Nine neutrons in the 0k17/2 shell with an attraction in J = 6 pairs alone: bounds on the lowest I = 5/2 level

Nine neutrons occupy one j = 17/2 orbit, a finite basis of 18 states. In MeV,
H = −n₆,
where n_J counts the pairs of angular momentum J = 0, 2, …, 16. The lowest level thus has as many J = 6 pairs as its quantum numbers permit. Bound E, the lowest of the 34 levels with total spin I = 5/2.

Bounds are rounded outwards (lower ones down, upper ones up), and the certificate's collected terms down. Gaps and percentages come from the printed numbers.

⟨H⟩ depends only on the mean n_J ≥ 0, so minimizing it under any conditions that every state obeys bounds E from below. There are 9·8/2 = 36 pairs, so E ≥ 36·(−1) = −36. Written as a sum over pairs, I² fixes X = 6 n₂ + 20 n₄ + 42 n₆ + 72 n₈ + 110 n₁₀ + 156 n₁₂ + 210 n₁₄ + 272 n₁₆ at I(I + 1) + 9·7·j(j + 1) = 35/4 + 20349/4 = 5096. These sum rules give −20.42, at n₆ ≈ 20.42 and n₁₆ ≈ 15.58.

The square of the rank-k multipole operator (k = 2, …, 17) can't be negative. Recoupled into pairs, it is G_k = 9 + 2 Σ R_k(J) n_J ≥ 0, with R_k(J) = −18{17/2 17/2 J; 17/2 17/2 k} (a 6j symbol). With v particles unpaired (the seniority), the quasi-spin Casimir gives n₀ = (9 − v)(11 − v)/36. The levels divide into 1 with v = 3, 7 with v = 5, 16 with v = 7 and 10 with v = 9, so n₀ ≤ 4/3.

Of these 17 inequalities the minimum violates seven. Each step imposes the violated one that raises the bound most. Only the closest runners-up are named, and bounds come from the unrounded minima.
1. G₄ = 9 + (14212 n₀ + 9229 n₂ + 763 n₄ − 5474 n₆ − 5126 n₈ + 935 n₁₀ + 5489 n₁₂ + 440 n₁₄ − 6256 n₁₆)/7106 is −20.4 there. Imposing G₄ ≥ 0 gives E ≥ −14.35, at n₆ ≈ 14.35, n₁₂ ≈ 0.999 and n₁₄ ≈ 20.66. In its place, G₉ (which was −5.9) would give −16.57, G₁₅ (which was −3.8) would give −17.34 and G₆ (which was −11) would give −17.80.
2. G₁₂ ≈ 9 + 2 n₀ − 1.0065 n₂ + 0.7724 n₄ − 0.6705 n₆ + 0.5802 n₈ − 0.3031 n₁₀ − 0.5584 n₁₂ − 0.0918 n₁₄ − 0.0025 n₁₆ is −3.1 there. Imposing G₁₂ ≥ 0 gives E ≥ −13.99, at n₀ ≈ 1.07, n₆ ≈ 13.98, n₁₄ ≈ 19.18 and n₁₆ ≈ 1.77. In its place, G₉ (which was −15) would give −14.05, G₁₆ (which was −1.4) would give −14.15 and G₃ (which was −4.4) would give −14.23.
3. G₉ = 9 − (222870 n₀ − 47265 n₂ − 38985 n₄ + 72885 n₆ − 66921 n₈ + 48371 n₁₀ − 43813 n₁₂ + 78416 n₁₄ + 11084 n₁₆)/111435 is −16.0 there. Imposing G₉ ≥ 0 gives E ≥ −12.50, at n₀ ≈ 1.82, n₄ ≈ 1.09, n₆ ≈ 12.49, n₁₂ ≈ 9.08 and n₁₆ ≈ 11.52. In its place, G₁₅ (which was −1.9) would give −13.44.
4. G₆ ≈ 9 + 2 n₀ + 0.6347 n₂ − 0.7703 n₄ − 0.4437 n₆ + 0.6201 n₈ + 0.2212 n₁₀ − 0.6705 n₁₂ + 0.518 n₁₄ − 0.7248 n₁₆ is −8.2 there. Imposing G₆ ≥ 0 gives E ≥ −11.27, at n₀ ≈ 0.891, n₆ ≈ 11.27, n₈ ≈ 2.97, n₁₂ ≈ 7.89, n₁₄ ≈ 5.70 and n₁₆ ≈ 7.28. In its place, G₁₅ (which was −1.9) would give −12.06.
5. G₁₅ ≈ 9 − 2 n₀ + 0.2848 n₂ + 0.6496 n₄ − 0.6249 n₆ − 0.6388 n₈ − 0.1798 n₁₀ − 0.0196 n₁₂ − 0.0008 n₁₄ − 7×10⁻⁶ n₁₆ is −1.88 there. Imposing G₁₅ ≥ 0 gives E ≥ −10.98, at n₀ ≈ 0.454, n₄ ≈ 0.909, n₆ ≈ 10.98, n₈ ≈ 2.62, n₁₂ ≈ 7.33, n₁₄ ≈ 7.15 and n₁₆ ≈ 6.55. In its place, G₇ (which was −1.4) would give −11.08.
Now all 17 hold. For a certificate, subtract the conditions with rounded multipliers, collect terms, and give all 36 pairs the lowest coefficient:
H ≥ H − 0.1939 G₄ − 0.3064 G₁₂ − 0.2971 G₉ − 0.1492 G₆ − 0.1534 G₁₅ − 0.0026 (X − 5096)
≥ 3.3496 − 0.3980 n₀ − 0.2235 n₂ − 0.3982 n₄ − 0.3981 n₆ − 0.3981 n₈ − 0.0952 n₁₀ − 0.3981 n₁₂ − 0.3980 n₁₄ − 0.3981 n₁₆
≥ 3.3496 − 36·0.3982 ≥ −10.99. The unrounded certificate, which isn't printed, proves the stronger −10.98.
Leaving out one group at a time, the linear program falls to −15.91 without the even-rank G_k and to −13.99 without the odd-rank G_k, and can spare seniority.

Trial states in this sector bound E from above. The one of seniority 3, with n_J ≈ 1.33, 1.06, 1.85, 3.50, 4.09, 6.05, 5.16, 6.15, 6.80, gives E ≤ −3.50. One of greatest G₂, with n_J ≈ 0.20, 2.29, 3.14, 4.24, 4.06, 4.12, 3.87, 5.49, 8.60, gives E ≤ −4.23. The best I = 5/2 vector in 1,632 determinants (0.2 s), with n_J ≈ 0.34, 1.43, 1.98, 5.82, 3.41, 4.90, 4.93, 5.42, 7.76, gives E ≤ −5.82. The best vector's excess of 5.17 MeV over −10.99 comes from the certificate's terms (multiplier times value in the unrounded state), led by 0.303·4.90 for n₁₀ (29%), 0.3064·3.09 for G₁₂ (18%), 0.2971·3.09 for G₉ (18%), 0.1939·2.76 for G₄ (10%) and 0.1492·3.55 for G₆ (10%).

For O of the form a†a†a† (T1) or a†a†a (T2), the three-body terms of O†O + OO† ≥ 0 cancel, which leaves 46 matrix conditions on the n_J, of size ≤ 9. Step 5 violates 33, above all T2 at rank 15/2. That one implies 90 n₀ + 212 n₂ + 23 n₄ − 52 n₆ − 25 n₈ + 22 n₁₀ + 36 n₁₂ + 20 n₁₄ − 30 n₁₆ ≥ 0, where step 5 has −364, and this cut alone gives −10.02. With all 46, a minimum (uncertified) has n_J ≈ 0.25, 0.92, 2.10, 7.13, 3.17, 3.00, 5.64, 7.12, 6.68.
conditions | E ≥ | gap | time
sum rules | −20.42 | 529% | <1 ms
linear program | −10.98 | 187% | 2 ms
+ T1 | −8.89 | 111% | 30 ms
+ T2 | −7.13 | 47% | 70 ms
Gaps to the upper bound are shares of the 2.76 MeV of binding below −3.06, the mean energy of all states. So −7.13 ≤ E ≤ −5.82 MeV, with the lower bound from the T2 row, whose own certificate isn't printed.

Nearby spins have these numbers of levels, two lower bounds and upper bound.
I | levels | linear program | + T1, T2 | E ≤
1/2 | 11 | −11.01 | −7.09 | −5.72
3/2 | 24 | −11.00 | −7.13 | −5.57
5/2 | 34 | −10.98 | −7.13 | −5.82
7/2 | 43 | −10.97 | −7.12 | −5.90
9/2 | 56 | −10.94 | −7.09 | −6.11
11/2 | 62 | −10.91 | −7.06 | −5.55
13/2 | 69 | −10.88 | −7.02 | −5.80
15/2 | 76 | −10.84 | −6.98 | −5.65
The ground state lies at or below −6.11. Run on all 40 possible spins, listed or not, the linear program leaves I ≤ 75/2 for it, the least bound among the rest being −5.67 at I = 77/2. Adding T1 and T2 leaves I ≤ 35/2, the least bound among the rest being −6.09 at I = 37/2.